Two-electron density-matrix bounds for H₂PCO, (7e, 6o)

The model geometry is C1, with these bond lengths in Å: C–O 1.17; C–P 1.90; P–H1 1.42; P–H2 1.42. Angles: O–C–P 128°, H1–P–C 94°, H2–P–C 95°. Dihedrals: H1–P–C–O 150°, H2–P–C–O 55°. H is the Coulomb Hamiltonian of 7 electrons in the 6 natural orbitals of a doublet CASSCF/cc-pVDZ solution, with 12 inner orbitals kept full. This finite model is defined by its integrals in double precision, and its lower bounds say nothing about the continuum.

Orbitals (main atomic weights):
1: σ(C–P); C 2s 38%, P 3p 36%
2: π(C–O); O 2p 69%, C 2p 27%
3: π(C–O); O 2p 69%, C 2p 30%
4: π*(C–O); C 2p 41%, O 2p 23%, P 3p 16%
5: π*(C–O); C 2p 65%, O 2p 29%
6: σ*(C–P); C 2p 31%, P 3p 25%, non-valence 28%

The determinant Φ with occupations |222100⟩ and unpaired spins up lies at −454.5760 hartree. E is H's lowest doublet eigenvalue, in millihartree (mEh) from there, and −E will be called the correlation energy. How closely does each positivity condition bound E, and what does it forbid?

Energy bounds are rounded outwards (lower ones down, upper ones up). The gaps and percentages that follow come from the printed numbers, and are rounded down where marked ≥.

⟨H⟩ is linear in the one- and two-electron density matrices (the moments), so its minimum under conditions that every state obeys is a lower bound, here certified in interval arithmetic. The minimizing moments are called the optimum. With annihilators a, occupations n = a†a and their total N, ⟨B†B⟩ ≥ 0 for any linear combination B of monomials aa (D), a†a† (Q) or a†a (G). For aaa (T1) or a†aa (T2), the three-electron terms cancel in ⟨B†B + BB†⟩ ≥ 0. With S_z = S = 1/2, the sum rules are ⟨X(N↑ − 4)⟩ = ⟨X(N↓ − 3)⟩ = ⟨XS₊⟩ = 0 for X = 1 or a†a. They fix 6 ↑↑, 12 ↑↓ and 3 ↓↓ electron pairs, and 1, 6 and 3 hole pairs. The 948 distinct moments fill blocks of these sizes.
operators | size
D, Q, ΔS_z = 0 | 36
D, Q, ΔS_z = ±1 | 15
G, ΔS_z = 0 | 72
G, ΔS_z = ±1 | 36
T1, ΔS_z = ±1/2 | 90
T1, ΔS_z = ±3/2 | 20
T2, ΔS_z = ±1/2 | 306
T2, ΔS_z = ±3/2 | 90

H couples Φ by V = 174 mEh to a function with occupations |220120⟩ that lies Δ = 1021 above it, so those two alone reach about Δ/2 − √(V² + Δ²/4) = −29. Full CI (210 doublet functions) gives a state Ψ with the leading weights |222100⟩ 0.949, |220120⟩ 0.017, |211210⟩ 0.013, |211111⟩ 0.0065, |202201⟩ 0.0021, |202102⟩ 0.0018 and occupations 1.993, 1.968, 1.941, 1.014, 0.063, 0.021. Ψ proves E ≤ −76.0486 and is numerically exact, so a lower bound's gap to that is its own slack. Among cheaper upper bounds, CISD (87 functions) gives −72.9, CISDT (172 functions) gives −75.04 and CISDTQ (207 functions) gives −76.0481, with excitations counted by orbital occupations.

In the ladder, Pauli caps each spin orbital at one electron. An eigenvalue is the least value of a condition's mean square over B with coefficients of norm 1, and the last column has those below −10⁻⁵ of the next two conditions, at each optimum.
conditions | E ≥ | gap | gap over −E | seconds | eigenvalues
D | −3264 | 3187.9514 | 4192% | 1.0 | Q −2.5, G −8.9
D+Pauli | −2593 | 2516.9514 | 3310% | 1.0 | Q −1.0, G −4.6
DQ | −249.1 | 173.0514 | 228% | 1.0 | G −0.45, T1 −0.19
DG | −86.93 | 10.8814 | 14% | 1.5 | Q −0.022, T1 −0.022
DQG | −81.53 | 5.4814 | 7.2% | 1.6 | T1 −0.0044, T2 −0.0066
DQG+T1 | −78.42 | 2.3714 | 3.1% | 2.5 | T2 −0.0018
DQG+T2 | −76.2190 | 0.1704 | 0.22% | 15 | –
DQG+T1+T2 | −76.2190 | 0.1704 | 0.22% | 16 | –

D alone lets orbital 1 [σ(C–P)] hold 3.40 electrons, and Pauli closes 21% of the D gap.

The D+Pauli optimum violates Q, for example on orbital 1 [σ(C–P)]. For B = a†₁↑a†₁↓, B†B = (1−n₁↑)(1−n₁↓) = 1 − n₁↑ − n₁↓ + n₁↑n₁↓ has the mean 0.002 in Ψ, but −0.974 in that optimum. In all, Q closes 93% of the D+Pauli gap. Imposing this inequality alone gives E ≥ −2147, or 19% of the gain from Q.

The DQ optimum violates G, for example on orbitals 2, 3 [π(C–O)] and 4, 5 [π*(C–O)]. Take B₁ = a†₅↓a₃↓, B₂ = a†₃↑a₅↑ and B₃ = a†₂↓a₄↓.
rounded mean of | Ψ | DQ
B₁†B₁ = n₃↓(1−n₅↓) = n₃↓ − n₃↓n₅↓ | 0.970 | 0.909
B₂†B₂ = (1−n₃↑)n₅↑ = n₅↑ − n₃↑n₅↑ | 0.031 | 0.079
B₃†B₃ = (1−n₂↓)n₄↓ = n₄↓ − n₂↓n₄↓ | 0.016 | 0.070
B₁†B₂ = a†₃↓a₅↓a†₃↑a₅↑ = a†₃↑a†₃↓a₅↓a₅↑ | −0.130 | −0.277
B₁†B₃ = a†₃↓a₅↓a†₂↓a₄↓ = a†₂↓a†₃↓a₅↓a₄↓ | −0.064 | −0.229
B₂†B₃ = a†₅↑a₃↑a†₂↓a₄↓ = −a†₂↓a†₅↑a₄↓a₃↑ | 0.011 | 0.001
For B = B₁ + 2B₂ + 2B₃, the last column gives ⟨B†B⟩ = 0.909 + 4×0.079 + 4×0.070 − 4×0.277 − 4×0.229 + 8×0.001 = −0.511, against 0.470 in Ψ. In all, G closes 97% of the DQ gap. Imposing this 3×3 block alone gives E ≥ −241.3, or 4.7% of the gain from G. All of G on these 4 orbitals gives E ≥ −211.6, or 22% of that gain.

The DG optimum violates Q, for example on orbitals 3 [π(C–O)] and 5 [π*(C–O)]. Take B₁ = a†₅↑a†₅↓ and B₂ = a†₃↑a†₃↓.
rounded mean of | Ψ | DG
B₁†B₁ = (1−n₅↑)(1−n₅↓) = 1 − n₅↑ − n₅↓ + n₅↑n₅↓ | 0.957 | 0.948
B₂†B₂ = (1−n₃↑)(1−n₃↓) = 1 − n₃↑ − n₃↓ + n₃↑n₃↓ | 0.018 | 0.016
B₁†B₂ = a₅↓a₅↑a†₃↑a†₃↓ = a†₃↑a†₃↓a₅↓a₅↑ | −0.130 | −0.144
In the last column the cross term's size exceeds the Cauchy–Schwarz limit √(0.948×0.016) = 0.123. For B = B₁ + 5B₂, ⟨B†B⟩ = 0.948 + 25×0.016 − 10×0.144 = −0.092, against 0.107 in Ψ. In all, Q closes 50% of the DG gap. Imposing this 2×2 block alone gives E ≥ −86.61, or 5.9% of the gain from Q. All of Q on these 2 orbitals gives E ≥ −86.07, or 16% of that gain.

The DQG optimum violates T1, for example on orbitals 1 [σ(C–P)], 4, 5 [π*(C–O)] and 6 [σ*(C–P)]. Take B₁ = a₅↓a₄↓a₁↓ and B₂ = a₆↓a₅↓a₁↓ (braces are anticommutators).
rounded mean of | Ψ | DQG
{B₁†, B₁} = n₁↓n₄↓n₅↓ + (1−n₁↓)(1−n₄↓)(1−n₅↓) = 1 − n₁↓ − n₄↓ − n₅↓ + n₁↓n₄↓ + n₁↓n₅↓ + n₄↓n₅↓ | 0.0062 | 0.0054
{B₂†, B₂} = n₁↓n₅↓n₆↓ + (1−n₁↓)(1−n₅↓)(1−n₆↓) | 0.0028 | 0.0015
{B₁†, B₂} = −[n₁↓n₅↓ − (1−n₁↓)(1−n₅↓)]a†₄↓a₆↓ = (1 − n₁↓ − n₅↓)a†₄↓a₆↓ | −0.0037 | −0.0039
In the last column the cross term's size exceeds the Cauchy–Schwarz limit √(0.0054×0.0015) = 0.0028. For B = B₁ + 2B₂, ⟨B†B + BB†⟩ = 0.0054 + 4×0.0015 − 4×0.0039 = −0.0042, against 0.0026 in Ψ. In all, T1 closes 57% of the DQG gap. Imposing this 2×2 block alone gives E ≥ −81.51, or 0.6% of the gain from T1. All of T1 on these 4 orbitals gives E ≥ −81.47, or 1.9% of that gain.

The DQG optimum violates T2, for example on orbitals 2, 3 [π(C–O)] and 5 [π*(C–O)]. Take B₁ = a†₂↑a₃↓a₂↓ and B₂ = a†₅↑a₅↓a₃↓.
rounded mean of | Ψ | DQG
{B₁†, B₁} = (1−n₂↑)n₂↓n₃↓ + n₂↑(1−n₂↓)(1−n₃↓) = n₂↑ − n₂↑n₂↓ − n₂↑n₃↓ + n₂↓n₃↓ | 0.0075 | 0.0077
{B₂†, B₂} = n₃↓(1−n₅↑)n₅↓ + (1−n₃↓)n₅↑(1−n₅↓) | 0.0015 | 0.0004
{B₁†, B₂} = −[n₃↓ + (1−n₃↓)]a†₂↓a†₅↑a₅↓a₂↑ = −a†₂↓a†₅↑a₅↓a₂↑ | −0.0022 | −0.0033
In the last column the cross term's size exceeds the Cauchy–Schwarz limit √(0.0077×0.0004) = 0.0018. For B = B₁ + 2B₂, ⟨B†B + BB†⟩ = 0.0077 + 4×0.0004 − 4×0.0033 = −0.0039, against 0.0047 in Ψ. In all, T2 closes 97% of the DQG gap. Imposing this 2×2 block alone gives E ≥ −81.51, or 0.4% of the gain from T2. All of T2 on these 3 orbitals gives E ≥ −81.51, or 0.4% of that gain.

The DQG+T1 optimum violates T2, for example on orbitals 2, 3 [π(C–O)] and 5 [π*(C–O)]. Take B₁ = a†₅↑a₃↓a₂↓, B₂ = a†₅↑a₅↓a₂↓ and B₃ = a†₃↑a₃↓a₂↓.
rounded mean of | Ψ | DQG+T1
{B₁†, B₁} = n₂↓n₃↓(1−n₅↑) + (1−n₂↓)(1−n₃↓)n₅↑ = n₅↑ + n₂↓n₃↓ − n₂↓n₅↑ − n₃↓n₅↑ | 0.952245 | 0.948058
{B₂†, B₂} = n₂↓(1−n₅↑)n₅↓ + (1−n₂↓)n₅↑(1−n₅↓) | 0.013180 | 0.014147
{B₃†, B₃} = n₂↓(1−n₃↑)n₃↓ + (1−n₂↓)n₃↑(1−n₃↓) | 0.008155 | 0.007788
{B₁†, B₂} = [n₂↓(1−n₅↑) − (1−n₂↓)n₅↑]a†₃↓a₅↓ = (n₂↓ − n₅↑)a†₃↓a₅↓ | −0.002989 | −0.003052
{B₁†, B₃} = −[n₂↓n₃↓ − (1−n₂↓)(1−n₃↓)]a†₃↑a₅↑ = (1 − n₂↓ − n₃↓)a†₃↑a₅↑ | −0.014389 | −0.014591
{B₂†, B₃} = [n₂↓ + (1−n₂↓)]a†₃↑a†₅↓a₅↑a₃↓ = a†₃↑a†₅↓a₅↑a₃↓ | −0.009821 | −0.010355
For B = B₁ + 31B₂ + 42B₃, the last column gives ⟨B†B + BB†⟩ = 0.948058 + 961×0.014147 + 1764×0.007788 − 62×0.003052 − 84×0.014591 − 2604×0.010355 = −0.097931, against 1.035767 in Ψ. In all, T2 closes 93% of the DQG+T1 gap. Imposing this 3×3 block alone gains next to nothing. All of T2 on these 3 orbitals gains next to nothing.

The optima's moments, here and above, are uncertified. In this selection, n with no arrow counts both spins, and S is an orbital's spin.
rounded mean of | Ψ | DQG+T1+T2 | DQG+T1 | DQG | DQ
n₁ | 1.993 | 1.993 | 1.992 | 1.989 | 1.966
n₂ | 1.968 | 1.968 | 1.965 | 1.964 | 1.861
n₃ | 1.941 | 1.940 | 1.937 | 1.935 | 1.830
n₄ | 1.014 | 1.014 | 1.015 | 1.014 | 1.041
n₅ | 0.063 | 0.063 | 0.068 | 0.073 | 0.182
n₆ | 0.021 | 0.021 | 0.022 | 0.024 | 0.121
a†₅↑a†₅↓a₃↓a₃↑ | −0.130 | −0.130 | −0.135 | −0.136 | −0.277
a†₆↑a†₆↓a₂↓a₂↑ | −0.042 | −0.043 | −0.046 | −0.057 | −0.139
a†₅↑a†₅↓a₁↓a₁↑ | −0.028 | −0.028 | −0.031 | −0.039 | −0.061
S₃·S₅ | −0.015 | −0.015 | −0.015 | −0.014 | 0.001
S₂·S₃ | −0.004 | −0.005 | −0.005 | −0.006 | 0.004

So −76.2190 ≤ E ≤ −76.0486. CISD provably holds at least 72.9/81.53 ≥ 89.4% of the correlation energy by DQG, and 72.9/76.2190 ≥ 95.6% by DQG+T1+T2.